A moment bootstrap for the ionic t–V model on the honeycomb lattice at n = 1/3

Spinless fermions move on an infinite two-dimensional lattice with sites A and B in each cell. Each cell's bonds, with the far end's cell offset in brackets, are A–B, B–A(1,0), B–A(0,1). Each site has three bonds.

  H = Σ_bonds [−t T_ij + V n_i n_j] + Σ_sites ε n_i,

with T_ij = c†_i c_j + h.c. and n_i = c†_i c_i. Here t = 1 and V = 1; ε = 1 on A; ε = −1 on B. There are n = 1/3 fermions per site, or 2/3 per cell, and e is the ground-state energy per site. Which families of operators raise the lower bound on e most?

Bounds on e are rounded outwards (lower ones down, upper ones up). Gaps and percentages come from the rounded bounds.

For any operators O_a, the matrix ⟨O_a† O_b⟩ is positive semidefinite. The expectation values (moments) of a ground state averaged over the symmetries of H obey this. So the least energy of all symmetric moments that do, and that have the given density, is a lower bound, which a sum of squares certifies. Sites are named by position, so B10 is site B of cell (1,0). The equations of motion
  [c(A11), H] = −[c(B01) + c(B10) + c(B11)] + c(A11) + [n(B01) + n(B10) + n(B11)] c(A11),
  [c(B00), H] = −[c(A00) + c(B00) + c(A01) + c(A10)] + [n(A00) + n(A01) + n(A10)] c(B00)
suggest which O to try.

Positive density matrices on single bonds, kept throughout, give e ≥ −1.05410. At that optimum the amplitudes g = ⟨c†_i c_j⟩ around site A have Σg² = 3 × 0.316² ≈ 0.300, above Pauli's limit ⟨n⟩(1 − ⟨n⟩) = 0.228 × 0.772 ≈ 0.176. Operators are taken from windows: those of radius 0 to 5, counted in bonds, around the sites A00 B00 hold 2, 6, 14, 24, 38 and 54 sites. Taking as O every c_i and c†_i in the largest window gives −0.74508. With windows of radius 0, 1, 2, 3 and 5 this bound is −1.05410, −0.80251, −0.76358, −0.75190 and −0.74508.

Upper bounds come from trial states. Uncorrelated sites, filled at random so as to minimize just the on-site terms, have energy −1/3. A Hartree–Fock state with about equal densities on equivalent sites gives e ≤ −0.67074. Separate strips holding 11/12 of the bonds, in matrix-product states of bond dimension 50, give e ≤ −0.65120. A gap is the distance from a lower bound to −0.67074, relative to the energy −1/3 + 0.67074 ≈ 0.33741 gained over the uncorrelated sites.

Each round now tries every remaining family and keeps the best. One-site operators fill the window of radius 4, and the others that of radius 3, which has 27 bonds. Here a pair i, j is a bond; a triple i, j, k is any three connected sites; l is two bonds from i; ñ_i = n_i − ½. Adjoints are included. The 6-site ρ is the density matrix of the sites B00 A01 B01 A10 B10 A11. A ground state also has ⟨[H, O]⟩ = 0, which is tried for number-conserving O of low degree whose equation needs no new moments. Trials above a size limit were skipped. Each entry is the rise of the rounded lower bound, in percent of the distance 0.07434 from −0.74508 to the upper bound, and 0 stands for anything under 0.05.
family | new moments at first | round 1 | round 2 | round 3
{n_i, c†_i c_j} | 134 | 0 | 1.8 | 0
c_i c_j | 28 | 0 | 0 | 0
ñ_i c_j | 230 | 53.9 | kept | kept
ñ_i ñ_j | 28 | 0 | 0 | 0
c†_i c_j c_k | 984 | 0 | not tried | not tried
c_i c_j c_k | 104 | 0 | 0 | 0
c_i c_l | 97 | 0 | 0 | 0
6-site ρ | 99 | 3.9 | 5.9 | kept
⟨[H, O]⟩ = 0 | 0 | no equations | 0.7 | 0.4
Once ñ_i c_j is in, the gain from {n_i, c†_i c_j} grows from 0% to 1.8%. Most of what {n_i, c†_i c_j} offered in round 2 is also supplied by 6-site ρ.

In the ladder each row adds to those above it. The last columns are some uncertified means at one optimum. Sums and limits use their unrounded values.
added | moments | largest matrix | seconds for this solve alone | lower bound | gap | n_i on A | n_i on B | T_ij | n_i n_j | Σg² | Pauli's limit
bonds only | 4 | 2 | <0.1 | −1.05410 | 114% | 0.228 | 0.439 | 0.632 | 0.000 | 0.300 | 0.176
c_i | 46 | 54 | <0.1 | −0.74508 | 22% | 0.179 | 0.488 | 0.394 | 0.000 | 0.116 | 0.147
ñ_i c_j | 276 | 108 | 0.5 | −0.70498 | 10% | 0.160 | 0.506 | 0.371 | 0.017 | 0.103 | 0.135
6-site ρ | 356 | 108 | 0.8 | −0.70057 | 8.8% | 0.160 | 0.506 | 0.372 | 0.021 | 0.104 | 0.135
⟨[H, O]⟩ = 0 | 356 | 108 | 0.6 | −0.70024 | 8.7% | 0.163 | 0.504 | 0.374 | 0.021 | 0.105 | 0.136
all the others at once | 2232 | 240 | 23 | −0.69330 | 6.7% | 0.158 | 0.509 | 0.371 | 0.026 | 0.103 | 0.133

From the bound −0.70024 after round 3, leaving out c_i costs 0.08993; ñ_i c_j costs 0.04177; 6-site ρ costs 0.00421; ⟨[H, O]⟩ = 0 costs 0.00033.

The gap 0.02256 of the best bound splits among the terms of H by the difference of their uncertified means:
term | coefficient per site | mean in the bound | in the best trial state | part of the gap
n_i on A | 0.5 | 0.1581 | 0.1406 | −0.0088
n_i on B | −0.5 | 0.5086 | 0.5261 | −0.0088
T_ij | −1.5 | 0.3714 | 0.3602 | 0.0168
n_i n_j | 1.5 | 0.0260 | 0.0415 | 0.0233
These approximate parts add up to 0.0225.

Result: −0.69330 ≤ e ≤ −0.67074, a gap of 6.7%.